The best order of 9 unequal inverse-square repellers in a linear harmonic trap

9 classical particles move on the x axis: 3 of kind A (charge q = 2, trap energy x²), 4 of kind B (charge q = 3, trap energy 1.5x²), 1 of kind C (charge q = 4, trap energy 2x²) and 1 of kind D (charge q = 9, trap energy 4.5x²). A pair at distance r adds qq′/r². Find the order in the ground state, and enclose its energy E₀.

Bounds, including the cost of other orders, are rounded outwards (lower ones down, upper ones up), and the closest rival's energy down and its slack up. Percentages come from the printed bounds.

Clusters first. Write each trap energy as kx²/2. The k total 31, so Lagrange's identity bounds the trap energy below by Σ_pairs kk′r²/62, and each pair can be minimized alone.
pair | number | energy | best r | minimum
AA | 3 | (2/31)r² + 4/r² | 2.806 | 1.0160
AB | 12 | (3/31)r² + 6/r² | 2.806 | 1.5240
AC | 3 | (4/31)r² + 8/r² | 2.806 | 2.0320
AD | 3 | (9/31)r² + 18/r² | 2.806 | 4.5720
BB | 6 | (9/62)r² + 9/r² | 2.806 | 2.2860
BC | 4 | (6/31)r² + 12/r² | 2.806 | 3.0480
BD | 4 | (27/62)r² + 27/r² | 2.806 | 6.8580
CD | 1 | (18/31)r² + 36/r² | 2.806 | 9.1440
So E₀ ≥ 103.63. The sum of a triple's three such pair energies has the minimum (certified as below) AAA 3.733 (×1), ABA 4.846 (×12), ACA 5.924 (×3), ADA 11.141 (×3), ABB 6.432 (×18), ACB 7.801 (×12), ADB 14.379 (×12), ADC 17.593 (×3), BBB 8.399 (×4), BCB 10.080 (×6), BDB 18.072 (×6), BDC 21.731 (×4). Each pair lies in 7 triples, and dividing the total by 7 gives E₀ ≥ 119.60. The 126 clusters of 4, divided by 21, give 136.39. The 126 clusters of 5, divided by 35, give 150.16.

In a fixed order each pair energy is convex in x′ − x, so it lies above its tangent at trial positions, a constant force 2qq′/r³. The particles then decouple. With G the net force on one from the others, minimizing kx²/2 − Gx gives E ≥ E_trial − Σ (kx − G)²/(2k) for that whole order. Take AABBDCBBA at −4.675, −3.629, −2.621, −1.588, −0.225, 1.22, 2.32, 3.411, 4.591. For each later particle, a row gives the distance, the pair energy and the force on that particle.
A₁ | 1.046, 3.655919, 6.9903 | 2.054, 1.422166, 1.3848 | 3.087, 0.629619, 0.4079 | 4.45, 0.908976, 0.4085 | 5.895, 0.230209, 0.0781 | 6.995, 0.122624, 0.0351 | 8.086, 0.091766, 0.0227 | 9.266, 0.046588, 0.0101
A₂ | 1.008, 5.90514, 11.7165 | 2.041, 1.440341, 1.4114 | 3.404, 1.553436, 0.9127 | 4.849, 0.34024, 0.1403 | 5.949, 0.169537, 0.057 | 7.04, 0.121061, 0.0344 | 8.22, 0.059199, 0.0144
B₃ | 1.033, 8.434161, 16.3294 | 2.396, 4.703164, 3.9258 | 3.841, 0.813378, 0.4235 | 4.941, 0.368649, 0.1492 | 6.032, 0.247355, 0.082 | 7.212, 0.115356, 0.032
B₄ | 1.363, 14.533561, 21.3258 | 2.808, 1.521903, 1.084 | 3.908, 0.589296, 0.3016 | 4.999, 0.360144, 0.1441 | 6.179, 0.15715, 0.0509
D₅ | 1.445, 17.241173, 23.8632 | 2.545, 4.16858, 3.2759 | 3.636, 2.042283, 1.1234 | 4.816, 0.776068, 0.3223
C₆ | 1.1, 9.917355, 18.0316 | 2.191, 2.49975, 2.2818 | 3.371, 0.704, 0.4177
B₇ | 1.091, 7.56124, 13.8611 | 2.271, 1.163368, 1.0245
B₈ | 1.18, 4.309107, 7.3036
particle | G | kx | slack
A₁ | −9.3375 | −9.35 | 3.9×10⁻⁵
A₂ | −7.2964 | −7.258 | 0.00037
B₃ | −7.8406 | −7.863 | 8.4×10⁻⁵
B₄ | −4.7577 | −4.764 | 6.6×10⁻⁶
D₅ | −2.012 | −2.025 | 9.4×10⁻⁶
C₆ | 4.858 | 4.88 | 6.1×10⁻⁵
B₇ | 6.9648 | 6.96 | 3.8×10⁻⁶
B₈ | 10.2459 | 10.233 | 2.8×10⁻⁵
A₉ | 9.1755 | 9.182 | 1.1×10⁻⁵
The rows' pair energies sum to 7.107867 + 9.588954 + 14.682063 + 17.162054 + 24.228104 + 13.121105 + 8.724608 + 4.309107, and the trap adds 98.920219. The minimum for AABBDCBBA is therefore in [197.84346, 197.84409].

trial for AABBDCBBA | lower | upper | gap/E₀
equal spacing 1.2 from −4.9, matched to the equilibrium | 63 | 204 | 71%
equilibrium rounded to 0.1 | 192.7 | 198.1 | 2.7%
equilibrium rounded to 0.01 | 197.760 | 197.847 | 0.044%
equilibrium rounded to 0.001 | 197.84346 | 197.84409 | 0.00032%
Measured from the final upper bound, the cluster bounds leave 48%, 40%, 31% and 24%.

The closest rival, AABCDBBBA, taken at −4.661, −3.613, −2.601, −1.48, −0.023, 1.325, 2.339, 3.426, 4.604, has the unbalanced forces 0.017, −0.034, 0.004, 0.032, −0.047, 0.065, −0.03, −0.005, −0.003, so it can't go below its energy less its slack, 197.8914 − 0.0015 = 197.8899. Certifying all 1260 orders (up to reflection) at their equilibria, in interval arithmetic, took 1.8 s. The table has the lowest 14 and the highest two.
rank | order | spacings | E, at least
1 | AABBDCBBA | 1.05, 1.01, 1.03, 1.36, 1.44, 1.10, 1.09, 1.18 | 197.84406
2 | AABCDBBBA | 1.05, 1.01, 1.12, 1.46, 1.35, 1.01, 1.09, 1.18 | 197.8913
3 | AABBDBCBA | 1.04, 1.01, 1.03, 1.36, 1.34, 1.09, 1.19, 1.18 | 198.128
4 | AACBDBBBA | 1.05, 1.10, 1.11, 1.35, 1.35, 1.01, 1.09, 1.18 | 198.235
5 | AABBCDBBA | 1.04, 1.00, 1.01, 1.06, 1.43, 1.42, 1.11, 1.19 | 198.617
6 | ABACDBBBA | 1.17, 0.97, 1.00, 1.45, 1.35, 1.01, 1.09, 1.18 | 198.635
7 | ABABDCBBA | 1.17, 0.97, 0.92, 1.36, 1.44, 1.10, 1.09, 1.18 | 198.650
8 | AABCBDBBA | 1.04, 1.00, 1.10, 1.05, 1.33, 1.41, 1.11, 1.19 | 198.654
9 | ABBADCBBA | 1.18, 1.08, 0.91, 1.23, 1.44, 1.10, 1.09, 1.18 | 198.817
10 | AABBBDCBA | 1.04, 1.00, 1.01, 0.97, 1.32, 1.50, 1.21, 1.20 | 198.93
11 | ABABDBCBA | 1.17, 0.97, 0.92, 1.35, 1.34, 1.09, 1.19, 1.18 | 198.93
12 | ABBBDACBA | 1.18, 1.09, 1.01, 1.34, 1.22, 0.98, 1.18, 1.18 | 199.05
13 | AABBDBBCA | 1.04, 1.01, 1.03, 1.36, 1.34, 1.00, 1.15, 1.29 | 199.09
14 | ABBADBCBA | 1.18, 1.08, 0.91, 1.23, 1.34, 1.09, 1.18, 1.18 | 199.10
1259 | CBBBAAABD | 1.21, 0.99, 0.92, 0.80, 0.70, 0.71, 0.82, 1.36 | 225.46
1260 | CBBAAABBD | 1.21, 0.98, 0.82, 0.71, 0.70, 0.80, 0.93, 1.37 | 225.47
The first equilibrium's energy is at most 197.84407. So 197.84406 ≤ E₀ ≤ 197.84407, and the ground state is AABBDCBBA. Any inequivalent order costs at least 0.047 more, about 0.024% of E₀.